Six strictly correlated electrons in a dome-shaped cloud with a dome-shaped core

In continuous three-dimensional space, six electrons have a density ρ that is the sum of a part ∝ (1 − r²/4)² for r < 2, holding 2, and a part ∝ (1 − r²/16)² for r < 4, holding 4. Pairs at distance d repel with w = 1/d. V is the least mean repulsion of any plan, a joint distribution of the 6 positions with density ρ.

Bounds on V are rounded outwards (lower ones down, upper ones up), and percentages come from the printed numbers unless stated otherwise. Each ⟨1/r⟩_k is rounded up.

A simple plan puts electron k in the k-th concentric shell of unit charge, in a random direction. By Newton's theorem it sees the inner ones as central charges, so V ≤ Σ(k − 1)⟨1/r⟩_k ≤ 1·0.867 + 2·0.665 + 3·0.515 + 4·0.406 + 5·0.323 ≤ 6.99.

Upper bounds. The mean number N(r) within r is 1, 2, … at r = 0.981, 1.34, 1.71, 2.22, 2.75. Cut ρ into 2400 thin shells of equal weight, deal them into 400 equally likely configurations, optimize each one's angles and rotate it at random. Placing electrons at N(r) = t, 1 + t, 2 + t, … for 0 < t < 1 gives V ≤ 5.6450, the zigzag t, 2 − t, 2 + t, 4 − t, 4 + t, … gives 5.6069, and annealing the deal gives 5.6020 (6 s).

Lower bounds. Suppose w ≥ g = u(r) + u(r′) + Σ_{l≤L} K_l(r, r′) P_l(cos θ) at all radii and mutual angles θ, where each kernel K_l is positive semidefinite. Summed over all pairs and self-pairs, its term is a sum of squared multipole moments, which average at least those of ρ (zero for l > 0). So V ≥ 5∫ρu + ½∬ρρK₀ − ½Σ∫ρK_l(r, r). A semidefinite program finds g in 18 radial splines, and interval arithmetic checks it everywhere, lowering it slightly where needed. Gaps to the best plan are relative to its repulsion:
L | unknowns | V ≥ | gap | time | g at r = r′ = 1.7
0 | 171 | 4.5036 | 20% | 6 s | 0.294
1 | 342 | 5.5287 | 1.3% | 7 s | 0.410 + 0.153 cos θ
2 | 513 | 5.5914 | 0.19% | 6 s | 0.439 + 0.194 cos θ + 0.049 P₂
3 | 684 | no gain | 0.19% | 6 s | 0.439 + 0.195 cos θ + 0.049 P₂
4 | 855 | no gain | 0.19% | 7 s | 0.439 + 0.195 cos θ + 0.049 P₂
Terms of g under 0.0005 in size are left out.

So 5.5914 ≤ V ≤ 5.6020. What follows is uncertified. In the best plan, multipole fluctuations account for 16% of the unrounded gap (l = 1) and 21% (l = 2). The rest is any other l, w − g on the plan's pairs, and discretization.

The bound's derivative approximates the Kantorovich potential v = δV/δρ; a trap −v would balance the repulsion. The last three columns are averages over the best plan, for an electron at r and for the count within r:
r | N(r) | ρ | v − v(3.4) | r² × outward force | distance to nearest neighbour | count's variance
0.54 | 0.20 | 0.29 | 1.51 | 0.14 | 1.8 | 0.16
0.8 | 0.59 | 0.24 | 1.38 | 0.37 | 1.8 | 0.24
1 | 1.05 | 0.20 | 1.26 | 0.63 | 1.8 | 0.05
1.2 | 1.60 | 0.16 | 1.13 | 0.95 | 1.8 | 0.24
1.4 | 2.19 | 0.12 | 0.993 | 1.32 | 1.9 | 0.24
1.6 | 2.74 | 0.080 | 0.862 | 1.66 | 1.9 | 0.25
1.8 | 3.21 | 0.051 | 0.736 | 1.98 | 2.1 | 0.42
2.1 | 3.78 | 0.034 | 0.562 | 2.42 | 2.2 | 0.19
2.4 | 4.36 | 0.027 | 0.405 | 2.82 | 2.4 | 0.43
2.7 | 4.92 | 0.019 | 0.266 | 3.18 | 2.6 | 0.46
3 | 5.40 | 0.012 | 0.142 | 3.47 | 2.8 | 0.26
3.4 | 5.83 | 0.0050 | 0 | 3.79 | 3.2 | 0.14

How closely the rounded series for g follow w at r = r′ = 1.7:
θ | w | L = 1 | L = 2
15° | 2.253 | 0.558 | 0.670
30° | 1.136 | 0.543 | 0.638
45° | 0.769 | 0.518 | 0.588
60° | 0.588 | 0.487 | 0.530
75° | 0.483 | 0.450 | 0.470
90° | 0.416 | 0.410 | 0.415
105° | 0.371 | 0.370 | 0.369
120° | 0.340 | 0.334 | 0.336
150° | 0.304 | 0.277 | 0.302
180° | 0.294 | 0.257 | 0.294

Each program's dual is a relaxed pair distribution. In any plan 6 + 2⟨Σ_{i<j} P_l(cos θ)⟩ is a mean square, but these distributions need to keep it nonnegative only for l ≤ L:
l | L = 1 | L = 2 | plan
1 | 0.2 | 0.3 | 0.3
2 | −5 | 0.5 | 0.3
3 | 12 | 4 | 2.7
4 | 10 | 14 | 14
5 | 1.5 | 1.4 | 2.9
6 | 5 | 7 | 6

Some of the plan's configurations, as radii and angles from the outermost, with their repulsion before rounding:
2.4 at 0°, 2.3 at 90°, 2.1 at 89°, 1.9 at 166°, 1.3 at 95°, 0.43 at 70°: repulsion 5.68
2.9 at 0°, 2.6 at 96°, 1.9 at 89°, 1.6 at 170°, 1.2 at 88°, 0.62 at 60°: repulsion 5.63
3.2 at 0°, 2.5 at 98°, 1.9 at 89°, 1.5 at 173°, 1.1 at 82°, 0.75 at 61°: repulsion 5.59
3.1 at 0°, 2.9 at 104°, 1.6 at 83°, 1.5 at 172°, 1.1 at 82°, 0.85 at 70°: repulsion 5.58
3.5 at 0°, 2.5 at 101°, 1.9 at 89°, 1.4 at 177°, 1.0 at 72°, 0.94 at 68°: repulsion 5.55